Relaxation of a shock in a biased exclusion process with up to 4 particles a site

A particle hops from a site with a to a neighbour with b at rate u(a)v(b) times 2/3 to the right and 1/3 to the left, where u(1…4) = 2, 2, 2, 3 and v(0…3) = 3, 3, 2, 2. Detailed balance makes minus the generator similar to a symmetric H = Σhᵢ on the infinite chain. Bound Δ, the infimum of its positive spectrum over finite changes to the empty chain, the full chain and the kink that is empty on the left and full on the right.

All bounds are rounded outwards (lower ones down, upper ones up). The percentage width comes from the printed bounds, as does the percentage after “more than”, which is rounded up.

By occupations, minus the generator has these nonzero blocks on one bond:
01 10 (and 1 more with this spectrum): [[2,−2], [−4,4]], eigenvalues 0, 6
02 11 20: [[2,−2,0], [−4,6,−2], [0,−4,4]], characteristic polynomial x(x² − 12x + 28), eigenvalues 0, 6 − 2√2, 6 + 2√2
03 12 21 30: [[6,−6,0,0], [−8,14,−6,0], [0,−12,16,−4], [0,0,−12,12]]/3, characteristic polynomial x(9x³ − 144x² + 668x − 864), eigenvalues 0, 2.17, 5.01, 8.82
04 13 22 31 40: [[9,−9,0,0,0], [−8,14,−6,0,0], [0,−8,12,−4,0], [0,0,−12,16,−4], [0,0,0,−18,18]]/3, characteristic polynomial x(9x⁴ − 207x³ + 1640x² − 5132x + 5088), eigenvalues 0, 1.85, 4.41, 7.49, 9.25
14 23 32 41: [[9,−9,0,0], [−8,12,−4,0], [0,−8,12,−4], [0,0,−18,18]]/3, characteristic polynomial x(9x³ − 153x² + 778x − 1080), eigenvalues 0, 2.26, 6.29, 8.45
24 33 42: [[6,−6,0], [−8,12,−4], [0,−12,12]]/3, characteristic polynomial x(3x² − 30x + 64), eigenvalues 0, (15 − √33)/3, (15 + √33)/3
The largest eigenvalue of any block is at most 93/10. The slowest blocks on two bonds are
002 011 020 101 110 200: [[2,−2,0,0,0,0], [−4,8,−2,−2,0,0], [0,−4,6,0,−2,0], [0,−4,0,6,−2,0], [0,0,−4,−4,10,−2], [0,0,0,0,−4,4]], eigenvalues 0, 2, 4, 6, 10, …
3 particles: eigenvalues 0, 1.51, 2.91, 4.33, 4.60, …
4 particles: eigenvalues 0, 1.32, 2.60, 3.76, 4.29, …
5 particles: eigenvalues 0, 1.38, 2.79, 3.55, 4.36, …
6 particles: eigenvalues 0, 1.39, 3.11, 3.16, 4.33, …
7 particles: eigenvalues 0, 1.33, 2.78, 3.41, 4.50, …
8 particles: eigenvalues 0, 1.30, 2.69, 3.71, 4.32, …
9 particles: eigenvalues 0, 1.59, 3.28, 4.67, 5.54, …
244 334 343 424 433 442: [[6,−6,0,0,0,0], [−8,18,−6,−4,0,0], [0,−12,18,0,−6,0], [0,−12,0,18,−6,0], [0,0,−12,−8,24,−4], [0,0,0,0,−12,12]]/3, characteristic polynomial x(x − 2)(x − 6)(x − 8)(3x² − 48x + 140), eigenvalues 0, 2, (24 − 2√39)/3, 6, 8, …

Upper bounds. A lone particle or hole has the band w(1 − (2√2/3)cos k), with w = 6, so Δ ≤ 0.3432. A kink's sector has exactly one zero mode, so by min–max the second level of any truncation is at least Δ. The configurations …0044…, …001344…, …0010344…, …002244…, …0014344… give [[9,−9,0,0,0], [−8,26,−6,−6,−6], [0,−12,30,0,0], [0,−8,0,24,0], [0,−12,0,0,33]]/3, whose lowest level is about 1.33 and whose second is at most 5.77. A droplet, a few particles in the empty chain or holes in the full one, has no zero mode, so its first level counts. It is taken up to translation, at k = 0. Keeping more and more configurations:
sector of | configurations kept | Δ ≤ | seconds, including any abandoned larger truncations
…0044… | 5, 23, 226 | 5.77, 3.02, 1.55 | 0.4
…00144… | 7, 29, 272 | 5.62, 3.18, 1.63 | 0.4
…00244… | 8, 32, 290 | 5.51, 3.22, 1.66 | 0.4
…00344… | 7, 29, 272 | 5.65, 3.22, 1.61 | 0.6
…00200… | 3, 5, 9, 15, 31 | 1.62, 1.02, 0.763, 0.693, 0.669 | 0.03
…00300… | 6, 15, 45, 120, 496 | 2.42, 1.52, 1.11, 0.992, 0.960 | 1
…00400… | 7, 22, 95, 372 | 4.06, 2.44, 1.57, 1.31 | 1
…004100… | 12, 45, 238 | 4.66, 2.72, 1.83 | 1
…44244… | 3, 5, 9, 15, 31 | 1.80, 1.07, 0.771, 0.694, 0.670 | 0.05
…44144… | 6, 15, 45, 120, 496 | 2.83, 1.66, 1.14, 1.01, 0.963 | 1
…44044… | 7, 22, 95, 372 | 4.53, 2.72, 1.67, 1.34 | 1
…440344… | 12, 45, 238 | 4.88, 2.97, 1.95 | 1

Lower bounds. Let εₘ be the least nonzero level of m consecutive terms with open ends. Terms more than 1 apart commute, so their products are ≥ 0, and ‖h‖ ≤ 9.3. Squaring the block and adding its translates, as Knabe did, then gives Δ ≥ (mεₘ − 9.3)/(m − 1), which no length below makes positive. More flexibly, a semidefinite program makes Σᵢⱼhᵢhⱼ/(m − |i − j|) − γΣhᵢ/m + Y⊗1 − 1⊗Y ≥ 0 on the block, where Y acts on the excited states of m − 1 terms, within each class of strings that they connect. Over all translates Y cancels and only distant products are missing, so H² ≥ γH and Δ ≥ γ.
m | largest matrix | εₘ ≥ | particles in it | unknowns in Y | γ | seconds
2 | 19 | 1.303 | 8 | 30 | 0.279 | 0.1
3 | 85 | 0.9641 | 8 | 813 | 0.3378 | 1
4 | 381 | 0.7867 | 12 | – | not run | 0.5

What mattered at m = 3. Each version of that inequality is limited by a worst block state (uncertified), whose products at distance 0, 1, … add up to about the best γ, in units of its energy. With Y = 0 it has 34, 47, 19% of its energy on successive terms, whereas Y forces equal shares.
version | % of its energy in the leading parts of h, by particles n on the bond | products by distance | γ
Y = 0 | n = 6: 29, n = 7: 25, n = 5: 24, n = 4: 22 | 3.615, −3.831, 0.001 | none
no products beyond distance 1 | n = 7: 39, n = 1: 23, n = 4: 11, n = 6: 9, the rest: 18 | 4.805, −4.477 | 0.327
full | n = 7: 48, n = 1: 28, n = 4: 6, n = 6: 6, the rest: 12 | 5.217, −4.883, 0.004 | 0.3378

So 0.3378 ≤ Δ ≤ 0.3432, a width of 1.6% of the upper bound. No kink or droplet has a positive level more than 1.6% below the lower of the lone particle's and hole's bands.